Lowest level of a polyomino of 19 squares with free and repulsive walls

· A · · · B ·
C D E F G H I
J K L M N · O
· P Q R S · ·

In the union of these 19 unit squares, a particle has the energy ∫|∇ψ|² + ∮αψ², so that ∂ψ/∂n + αψ = 0 on the boundary. Here α = 5 along the left of A and the right of A; and α = 0 (free, or Neumann) on every other wall. Bound the lowest eigenvalue λ, in the continuum. Also bound s = ∫ψ² over the walls with α = 5, for the normalized ground state.

Bounds are rounded outwards (lower ones down, upper ones up). Gaps and the bounds on s come from the printed numbers.

A constant ψ gives λ ≤ (5×2)/19 = 10/19. Along a straight run of squares, the energy per unit probability is at least the lowest level of an interval with the same length and end coefficients.

direction | runs | length | α at the ends | level ≥
along x | A | 1 | 5, 5 | 5.2187
along x | B, O | 1 | 0, 0 | 0
along x | CDEFGHI | 7 | 0, 0 | 0
along x | JKLMN | 5 | 0, 0 | 0
along x | PQRS | 4 | 0, 0 | 0
along y | ADKP | 4 | 0, 0 | 0
along y | BH, CJ, IO | 2 | 0, 0 | 0
along y | ELQ, FMR, GNS | 3 | 0, 0 | 0

No square's two runs are cheaper than B's, so slicing gives only λ ≥ 0.

From above, try a piecewise bilinear ψ with these corner values:

 ·  0 −1  ·  · 18 17  ·
 5  2  3 10 13 16 18 19
 5  6  7 10 13 15 18 19
 6  8  9 11 12 13 19 19
 ·  9 10 11 12 13  ·  ·

Summed over A to S, ∫|∇ψ|² = (58 + 12 + 46 + 102 + 190 + 54 + 40 + 40 + 6 + 28 + 30 + 52 + 28 + 28 + 4 + 12 + 16 + 6 + 6)/6 = 379/3 and ∫ψ² = (64 + 10716 + 748 + 780 + 2116 + 4788 + 7330 + 10120 + 12324 + 1420 + 2040 + 3106 + 4774 + 6334 + 12658 + 2922 + 3790 + 4764 + 5628)/36 = 48211/18. The integral of ψ² is 11/3 where α = 5. So λ ≤ 2604/48211 ≤ 0.05402.

Hersch's method gives each shared edge its own number p, and adds p∫ψ² over that edge to the energy on one side and −p∫ψ² on the other, which changes nothing in total. Each square then separates into intervals with these Robin coefficients at their ends (α at walls), and λ is at least the lowest square's level. The table gives each interval's two coefficients and its ground state, with rounded constants and coordinates measured within the square, and adds up the exact levels, each rounded down.

square | x ends: ground state | y ends: ground state | level ≥
A | (5, 5): sin(2.28x + 0.43) | (−2.229, 0): cosh(2.28(1−y)) | 5.2187 − 5.1824 = 0.0363
B | (0, 0): 1 | (0.036, 0): cos(0.189(1−y)) | 0.0355
C | (0, 0.273): cos(0.500x) | (−0.2, 0): cosh(0.463(1−y)) | 0.2498 − 0.2141 = 0.0357
D | (−0.273, −0.54): cosh(0.946x − 0.30) | (−0.193, 2.229): sin(0.965(1−y) + 0.41) | −0.8948 + 0.9309 = 0.0361
E | (0.54, −0.215): cos(0.434x − 0.89) | (−0.145, 0): cosh(0.390(1−y)) | 0.1882 − 0.1523 = 0.0359
F | (0.215, −0.14): cos(0.209x − 0.80) | (−0.008, 0): cosh(0.0896(1−y)) | 0.0438 − 0.0081 = 0.0357
G | (0.14, −0.161): cosh(0.209x + 0.81) | (0.082, 0): cos(0.283(1−y)) | −0.0439 + 0.0798 = 0.0359
H | (0.161, −0.074): cos(0.270x − 0.54) | (0, −0.036): cosh(0.191y) | 0.0729 − 0.0365 = 0.0364
I | (0.074, 0): cos(0.269(1−x)) | (−0.036, 0): cosh(0.191(1−y)) | 0.0722 − 0.0365 = 0.0357
J | (0, −0.144): cosh(0.389x) | (0, 0.2): cos(0.433y) | −0.1512 + 0.1873 = 0.0361
K | (0.144, −0.126): sinh(0.0120x + 0.083) | (−0.131, 0.193): cos(0.190y + 0.60) | −0.0002 + 0.0359 = 0.0357
L | (0.126, −0.152): cosh(0.213x + 0.68) | (−0.053, 0.145): cos(0.286y + 0.18) | −0.0456 + 0.0817 = 0.0361
M | (0.152, −0.101): cos(0.187x − 0.68) | (−0.007, 0.008): cos(0.0307y + 0.22) | 0.0350 + 0.0009 = 0.0359
N | (0.101, 0): cos(0.313(1−x)) | (0.023, −0.082): cosh(0.249y + 0.093) | 0.0976 − 0.0622 = 0.0354
O | (0, 0): 1 | (0, 0.036): cos(0.189y) | 0.0355
P | (0, −0.087): cosh(0.299x) | (0, 0.131): cos(0.354y) | −0.0896 + 0.1254 = 0.0358
Q | (0.087, −0.095): cosh(0.128x + 0.83) | (0, 0.053): cos(0.228y) | −0.0164 + 0.0520 = 0.0356
R | (0.095, −0.06): cos(0.170x − 0.51) | (0, 0.007): cos(0.0836y) | 0.0289 + 0.0069 = 0.0358
S | (0.06, 0): cos(0.243(1−x)) | (0, −0.023): cosh(0.152y) | 0.0588 − 0.0232 = 0.0356

Hence λ ≥ 0.0354, set by N. Subdividing tightens this. Each row below uses the optimal p on its grid for the lower bound, and Rayleigh–Ritz with piecewise biquadratic functions for the upper one. Graded parts grow as 1:3:5:… from both ends.

parts per side | numbers p | functions | lower | upper | gap/upper | time
1 | 25 | 103 | 0.0358 | 0.0445 | 20% | 8 ms
2 equal | 126 | 357 | 0.0380 | 0.0430 | 12% | 10 ms
4 graded | 556 | 1321 | 0.0406 | 0.0420 | 3.3% | 40 ms
8 graded | 2328 | 5073 | 0.04143 | 0.04180 | 0.89% | 0.2 s
16 graded | 9520 | 19873 | 0.041669 | 0.041763 | 0.23% | 0.8 s

If α = 5 is changed to β, the old ground state shows that the new level is at most 0.041763 + (β − 5)s.

β | lower | upper | hence
2.5 | 0.03798 | 0.03810 | s ≤ 0.00152
4.5 | 0.04112 | 0.04129 | s ≤ 0.00129
5.5 | 0.04201 | 0.04219 | s ≥ 0.000494
7.5 | 0.04322 | 0.04343 | s ≥ 0.000582

The best biquadratic trial state has s = 0.000896.